Barta's bound for the XXZ model on a 13-site fragment of the face-centred cubic lattice

For 13 spins 1/2, H = Σ (−SᵢˣSⱼˣ − SᵢʸSⱼʸ + 0.5 SᵢᶻSⱼᶻ) over 18 bonds: 1–2, 1–4, 2–3, 2–4, 3–4, 4–9, 5–7, 5–10, 6–7, 6–10, 7–9, 7–10, 8–11, 8–12, 9–11, 11–12, 11–13, 12–13. Bound the lowest energy E with total Sᶻ = 1/2, and the step from E to the lowest energy with Sᶻ = 3/2.

Bounds are rounded outwards (lower ones down, upper ones up) unless marked “about”, and the stars' minima are rounded down. Errors and the step's range come from the printed bounds.

Every exchange element is −1/2, though the graph has odd loops, so E ≥ min Hψ/ψ for any ψ > 0 on the 1716 configurations with 6 spins down. If a counts antiparallel bonds, ψ = 1 has Hψ/ψ = 2.25 − 0.75a. As a is at most 15 and averages 18×2×6×7/(13×12) = 126/13, −9 ≤ E ≤ −5.019.

Take ψ = tᵃ with t = 1.27. Exchanging an antiparallel bond's spins adds −½t^(the change in a) to the diagonal energy. The worst configuration at each a:
a | configurations | down spins of the worst | Hψ/ψ
15 | 1 | {2,4,7,10,11,12} | −1.5 − ½(6t⁻¹ + 6t⁻² + 3t⁻³) ≥ −6.455
14 | 12 | {2,4,5,6,11,12} | −1.25 − ½(2 + 8t⁻¹ + 4t⁻²) ≥ −6.640
13 | 66 | {2,4,7,8,10,12} | −1 − ½(t² + 2t + 6t⁻¹ + 4t⁻²) ≥ −6.679
12 | 201 | {2,4,5,6,8,12} | −0.75 − ½(t² + 3t + 2 + 4t⁻¹ + 2t⁻²) ≥ −6.657
11 | 354 | {2,4,5,8,10,12} | −0.5 − ½(2t² + 5t + 2t⁻¹ + 2t⁻²) ≥ −6.696
10 | 387 | {2,5,7,8,9,11} | −0.25 − ½(t³ + 2t² + 4t + 3t⁻¹) ≥ −6.609
9 | 302 | {1,4,5,7,8,9} | −½(t³ + 2t² + 5t + 1) ≥ −6.313
8 | 177 | {1,2,4,5,8,10} | 0.25 − ½(t³ + 2t² + 4t + 1) ≥ −5.428
7 | 81 | {1,3,4,5,7,9} | 0.5 − ½(t⁵ + t² + 3t + 2t⁻¹) ≥ −4.651
6 | 69 | {1,2,4,5,7,9} | 0.75 − ½(t⁵ + 2t² + 3t) ≥ −4.420
5 | 36 | {1…5,8} | 1 − ½(t⁵ + 2t² + 2t) ≥ −3.535
4 | 30 | {1…5,10} | 1.25 − ½(t⁵ + t² + 2t) ≥ −2.479
So E ≥ −6.696. Raising t worsens the row a = 11, and lowering it a = 13. Numerically, those values of a hold 24% and 22% of the true state's weight.

For comparison, a star of d bonds with Sᶻ = m has its lowest level at −Δ/4 − ½√((d+1)²/4 + (Δ² − 1)m²) if |m| ≤ (d − 1)/2, where Δ = 0.5 is the zz coupling. Its polarized states, at Δd/4, lie higher. H is half the sum of the stars of 2, 3 and 4 bonds around every site, with the minima −0.125 − ½√(1.5² − 0.75×0.5²), −0.125 − 4/4 and −0.125 − ½√(2.5² − 0.75×0.5²), so E ≥ ½(−6×0.844 − 4×1.125 − 3×1.357) = −6.8175.

The eigenvector certifies −6.19574 ≤ E ≤ −6.19573. Barta's and Rayleigh's bounds, each optimized, with parameters counted after symmetry and errors relative to that upper end:
  tᵃ (1 parameter): −6.684 (7.9%) and −5.870 (5.3%)
  a factor per bond and site (7 parameters): −6.452 (4.1%) and −5.951 (3.9%)
  + pairs at distance 2 (10 parameters): −6.285 (1.4%) and −6.1940 (0.028%)
  + all pairs (12 parameters): −6.274 (1.3%) and −6.1940 (0.028%)
Rayleigh's best t is about 1.411, and at its unrounded value Barta's bound is about −7.5.

With 5 spins down, such functions give [−5.746, −5.6507]. So by them alone the step lies between −5.746 + 6.194 = 0.448 and −5.6507 + 6.274 = 0.6233. That sector's eigenvector certifies [−5.65579, −5.65578], and the two eigenvectors narrow the difference to [0.53994, 0.53996].